A particle in a floor plan of ten rectangles

A B · ·
· C D E
F G H I
J · · ·

The columns are 1, 4, 4 and 3 wide, and the rows, from the top, 3, 3, 3 and 2 high. Bound the lowest eigenvalue λ of the continuum −∇² in the lettered region, with ψ = 0 on its walls. How much does λ rise when one rectangle is removed?

Bounds, including those on each rise, are rounded outwards (lower ones down, upper ones up). Gaps and rises come from the printed bounds.

Enlarging the region lowers λ, so the enclosing 12×11 box gives λ ≥ π²(1/144 + 1/121) ≥ 0.1501. Rounding it into a disc of the same area 86 also lowers it (Faber–Krahn), so λ ≥ 2.4048²π/86 ≥ 0.2112. Along a wall-to-wall chord of length ℓ, the kinetic energy is at least π²/ℓ² per unit probability. Summed over the axis-parallel chords through a point, 1/ℓ² is 1/144 + 1/81 = 25/1296 in G; 1/121 + 1/81 = 202/9801 in C; 1/144 + 1/36 = 5/144 in H and I; 1/121 + 1/36 = 157/4356 in D and E; 1/144 + 1/25 = 169/3600 in F; 1/81 + 1/25 = 106/2025 in B; and no less in A and J. So λ ≥ 25π²/1296 ≥ 0.1903.

The inscribed 11×6 rectangle CDEGHI gives λ ≤ 157π²/4356 ≤ 0.3558. A better trial state mixes the normalized ground states of two rectangles, each extended by zero: u₁ on CDEGHI (11×6, level 0.3558) and u₂ on BCG (4×9, level 0.7387). Where they overlap, (∫uᵢuⱼ, ∫∇uᵢ·∇uⱼ) is (0.326, 0.0664) for u₁u₂. These are rounded to the safe side, and ψ = 10u₁ + u₂ has ∫ψ² ≥ 107.52 and ∫|∇ψ|² ≤ 37.6467, so λ ≤ 0.3502.

Hersch's method gives each shared edge its own number p, and adds p∫ψ² over that edge to the energy on one side and −p∫ψ² on the other, which changes nothing in total. Each rectangle then separates into intervals with these Robin coefficients at their ends (∞ at walls), and λ is at least the lowest rectangle's level. The table gives each interval's two coefficients and its ground state, with rounded constants and coordinates measured within the rectangle, and adds up the exact levels, each rounded down.

rectangle | x ends: ground state | y ends: ground state | level ≥
A | (∞, −1.24): sinh(0.869x) | (∞, ∞): sin(πy/3) | −0.756 + 1.096 = 0.340
B | (1.24, ∞): sin(0.663(4−x)) | (−0.44, ∞): sinh(0.337(3−y)) | 0.439 − 0.114 = 0.325
C | (∞, 0.09): sin(0.443x) | (0.05, 0.44): cos(0.348y − 0.14) | 0.196 + 0.121 = 0.317
D | (−0.09, 0.27): sin(0.129(4−x) + 0.45) | (0.04, ∞): sin(0.548(3−y)) | 0.016 + 0.300 = 0.316
E | (−0.27, ∞): sin(0.247(3−x)) | (−0.02, ∞): sin(0.511(3−y)) | 0.060 + 0.260 = 0.320
F | (∞, −1.18): sinh(0.748x) | (3.09, ∞): sin(0.948(3−y)) | −0.560 + 0.898 = 0.338
G | (1.18, −0.06): sin(0.282x + 0.23) | (∞, −0.05): sin(0.490y) | 0.079 + 0.239 = 0.318
H | (0.06, 0.3): cos(0.266x − 0.22) | (∞, −0.04): sin(0.497y) | 0.071 + 0.246 = 0.317
I | (−0.3, ∞): sin(0.181(3−x)) | (∞, 0.02): sin(0.536y) | 0.032 + 0.287 = 0.319
J | (∞, ∞): sin(πx) | (∞, −3.09): sinh(3.09y) | 9.869 − 9.548 = 0.321

Hence λ ≥ 0.316, set by D. Subdividing tightens this. Each row below uses the optimal p on its grid for the lower bound, and Rayleigh–Ritz with piecewise biquadratic functions for the upper one. Graded parts grow as 1:3:5:… from both ends.

parts per side | numbers p | functions | lower | upper | gap/upper | time
1 | 11 | 23 | 0.318 | 0.339 | 6.2% | 7 ms
2 equal | 62 | 125 | 0.3254 | 0.3352 | 2.9% | 10 ms
4 equal | 284 | 569 | 0.3297 | 0.3343 | 1.4% | 30 ms
8 equal | 1208 | 2417 | 0.3319 | 0.3339 | 0.60% | 0.1 s
8 graded | 1208 | 2417 | 0.33276 | 0.33371 | 0.28% | 0.1 s
16 graded | 4976 | 9953 | 0.33340 | 0.33368 | 0.084% | 0.5 s

The certificate's 0.316 closes 86% of the gap between Faber–Krahn's 0.2112 and the upper bound 0.33368.

Removing a rectangle can only raise λ. The same method encloses the new level, here for seven of the rectangles, favouring the well-occupied ones, beside the (uncertified) probability that each held before. Rises are measured from [0.33340, 0.33368].

removed | probability | lower | upper | rise
C, which cuts off AB | 20% | 0.4591 | 0.4596 | 37% to 38%
D | 28% | 0.6473 | 0.6493 | 93% to 95%
F, which cuts off J | <0.1% | 0.3372 | 0.3377 | 1.0% to 1.3%
G, which cuts off FJ | 15% | 0.4569 | 0.4575 | 36% to 38%
H | 27% | 0.5851 | 0.5879 | 75% to 77%
I | 4.0% | 0.3739 | 0.3749 | 12% to 13%
J | <0.1% | 0.3332 | 0.3338 | at most 0.12%